Weighted cluster bounds for the Hubbard model on the diamond lattice at n = 1/4

Spin-½ electrons move on an infinite three-dimensional lattice with sites A and B in each cell. Each cell's bonds, with the far end's cell offset in brackets, are A–B, B–A(1,0,0), B–A(0,1,0), B–A(0,0,1). Each site has four bonds.

  H = −Σ_bonds t T_ij + Σ_sites U d_i,

with T_ij = Σ_σ (c†_iσ c_jσ + h.c.), n_i = n_i↑ + n_i↓ and d_i = n_i↑ n_i↓. Here t = 1 and U = 6. There are n = 1/4 electrons per site, or 1/2 per cell, and e is the ground-state energy per site. How well do clusters of 2 to 8 sites, and stars, bound e from below?

Bounds are rounded outwards (lower ones down, upper ones up), and levels are rounded down unless marked “about”; a tiny safety margin can shift even round values. Unless stated otherwise, gaps and percentages come from the printed numbers.

Single bonds. Sharing each site's terms equally among its bonds writes H as a sum of two-site operators h.
  4 per cell: h = −T_12 + 1.5(d_1 + d_2). Its covalent and even ionic singlets form [[0, −2], [−2, 1.5]]. With N = 0 to 4 electrons the lowest levels are 0, −1, 0.75 − 0.25√73 ≥ −1.3861, 0.5 and 3.
A bond holds N = 1/2 on average, and the cheapest mixture has N = 0 and 1, with weights 1/2 and 1/2, so e ≥ 2 × [1/2 × (0) + 1/2 × (−1)] = −1.0000.

Stars. Give each site its own terms, with μ = −2, and half of each of its bonds. Its neighbours then enter through a single orbital 2, with hopping ½√(Σt²).
  Σt² = 4 × 1², so h = −T_12 + 6 d_1 + 2 n_1, with lowest levels 0, 1 − √2 ≥ −0.4143, −0.7730, 6 − √17 ≥ 1.8768 and 10 for N = 0 to 4.
So e ≥ [2 × (−0.7730) − 2 × 0.5]/2 = −1.2730.

Upper bounds come from trial states. Uncorrelated sites, filled at random so as to minimize just the on-site terms, have energy 0. A Hartree–Fock state (local spins up to 0.02, a net spin of 0.02 per site) gives e ≤ −0.6500. Separate rods holding 3/4 of the bonds, in matrix-product states of bond dimension 50, give e ≤ −0.5893. A gap is the distance from a lower bound to −0.6500, relative to the energy 0.6500 gained over the uncorrelated sites.

Anderson's clusters. Averaging a ground state over the lattice's symmetries keeps its energy and gives equivalent terms equal means. All sites are equivalent. So if a cluster operator h has the same total coefficient, for each type of term, as one cell of H − μ Σ n_i, then 2e − 0.5μ = ⟨h⟩, which is at least the lowest level λ of h over all sectors of particle number and Sᶻ. Each bound has its own best μ, and a cluster's means refer to a mixture of the lowest states of h with the right density. The table gives the lower bound on e when each total is shared equally, and when the shares are optimized. Sites are named by position, so B100 is site B of cell (1,0,0).
row | sites | shape | bonds | largest sector | equal weights | optimized | gap | seconds
(a) | A000 B000 A001 | path | 2 | 9 | −1.0607 | −1.0001 | 54% | <0.1
(b) | A000 B000 A001 A010 | star | 3 | 36 | −1.1548 | −1.0001 | 54% | <0.1
(c) | A000 B000 A001 A010 A100 | star | 4 | 100 | −1.1812 | −0.9630 | 48% | <0.1
(d) | B000 A001 B001 A010 B010 A011 | 6-ring | 6 | 400 | −0.9542 | −0.9542 | 47% | 0.1
(e) | A000 B000 A001 B001 A010 A100 | tree | 5 | 400 | −1.1480 | −0.9511 | 46% | 0.2
(f) | A001 B001 B010 A011 B100 A101 A110 | 6-ring, one dangling site | 7 | 1225 | −0.9925 | −0.9502 | 46% | 0.6
(g) | A001 B001 A002 B010 A011 B011 A101 | tree | 6 | 1225 | −1.1637 | −0.9463 | 46% | 0.7
(h) | B000 A001 B001 A010 B010 B100 A101 A110 | 8-ring | 8 | 4900 | −0.9556 | −0.9556 | 47% | 1
(i) | A011 B011 A012 A021 B101 B110 A111 B111 | tree | 7 | 4900 | −1.2031 | −0.9449 | 45% | 2
With equal weights (b), (c), (e), (f), (g), (h) and (i) each lose to some smaller cluster. Optimized, (e) with 6 sites beats every equal-weight row. At equal size, optimized (e) beats (d), (g) beats (f) and (i) beats (h) despite having fewer bonds.

Number the sites as listed, from 1. Row (c) has bonds 12 23 24 25. Its optimized weights, at μ = −3.24, round to
  h = −4(T_12 + T_23 + T_24 + T_25)/4 + 6.07(d_1 + d_3 + d_4 + d_5)/4 + 5.93 d_2 + 2.97(n_1 + n_3 + n_4 + n_5)/4 + 3.51 n_2.
With 0, 1, 2, … electrons the lowest levels are about 0.00, −0.306, −0.306, 0.59, 1.46, 2.88, 5.06, 7.25, 9.44, 15.00, 24.96. The proved minimum gives e ≥ [−0.3059 − 3.24 × 0.5]/2 ≥ −0.9630.

Row (e) has bonds 12 23 25 26 34. Its optimized weights, at μ = −3.38, round to
  h = −2.19(T_12 + T_25 + T_26)/3 − 1.21 T_23 − 0.6 T_34 + 3.33(d_1 + d_5 + d_6)/3 + 5.33 d_2 + 2.61 d_3 + 0.73 d_4 + 1.75(n_1 + n_5 + n_6)/3 + 2.97 n_2 + 1.55 n_3 + 0.49 n_4.
The levels are about 0.00, −0.212, −0.212, 0.19, 0.90, 1.62, 2.72, 4.32, 5.95, 8.07, 11.08, 16.68, 25.52. The proved minimum gives e ≥ [−0.2122 − 3.38 × 0.5]/2 = −0.9511.

Row (i) has bonds 12 23 24 27 57 67 78. In its certificate, at μ = −2.59, h is the sum over rows of the coefficient times the average of the operators.
operators | equal share | mean at equal shares (uncertified) | optimized coefficient, rounded
T_ij, total −4:
  T_12, T_23, T_24, T_57, T_67, T_78 | 6/7 | 0.57 | −2.74
  T_27 | 1/7 | 1.07 | −1.26
d_i, total 12:
  d_1, d_3, d_4, d_5, d_6, d_8 | 3/4 | 0.001 | 3.75
  d_2, d_7 | 1/4 | 0.04 | 8.25
n_i, total 5.18:
  n_1, n_3, n_4, n_5, n_6, n_8 | 3/4 | 0.14 | 1.03
  n_2, n_7 | 1/4 | 0.58 | 4.15
The levels are about 0.00, −0.36, −0.595, −0.546, −0.46, −0.21, 0.04, 0.47, 1.02, 1.79, 2.55, 3.32, 4.09, 5.94, 8.54, 14.81, 22.36. The proved minimum gives e ≥ [−0.5947 − 2.59 × 0.5]/2 ≥ −0.9449. Equal weights let ⟨T_27⟩ exceed ⟨T_12⟩ by 0.50, and the optimum brings both to about 0.49.

Reweighting (i) gains 0.2582, or 47% of its gap at equal weights. By the unrounded bounds of separate runs, reweighting only n_i gives 95% of that gain, only d_i gives 32% and only T_ij gives 26%. Reweighting all but n_i gives 36%, all but d_i gives 96% and all but T_ij gives 98%.

The gap 0.2949 of (i) splits among the terms of H by the difference of their uncertified means:
term | coefficient per site | mean in the bound | in the best trial state | part of the gap
T_ij | −2 | 0.48820 | 0.37061 | 0.235
d_i | 6 | 0.00526 | 0.01520 | 0.060

Result: −0.9449 ≤ e ≤ −0.6500, a gap of 45%. The lower bound comes from row (i), as worked above.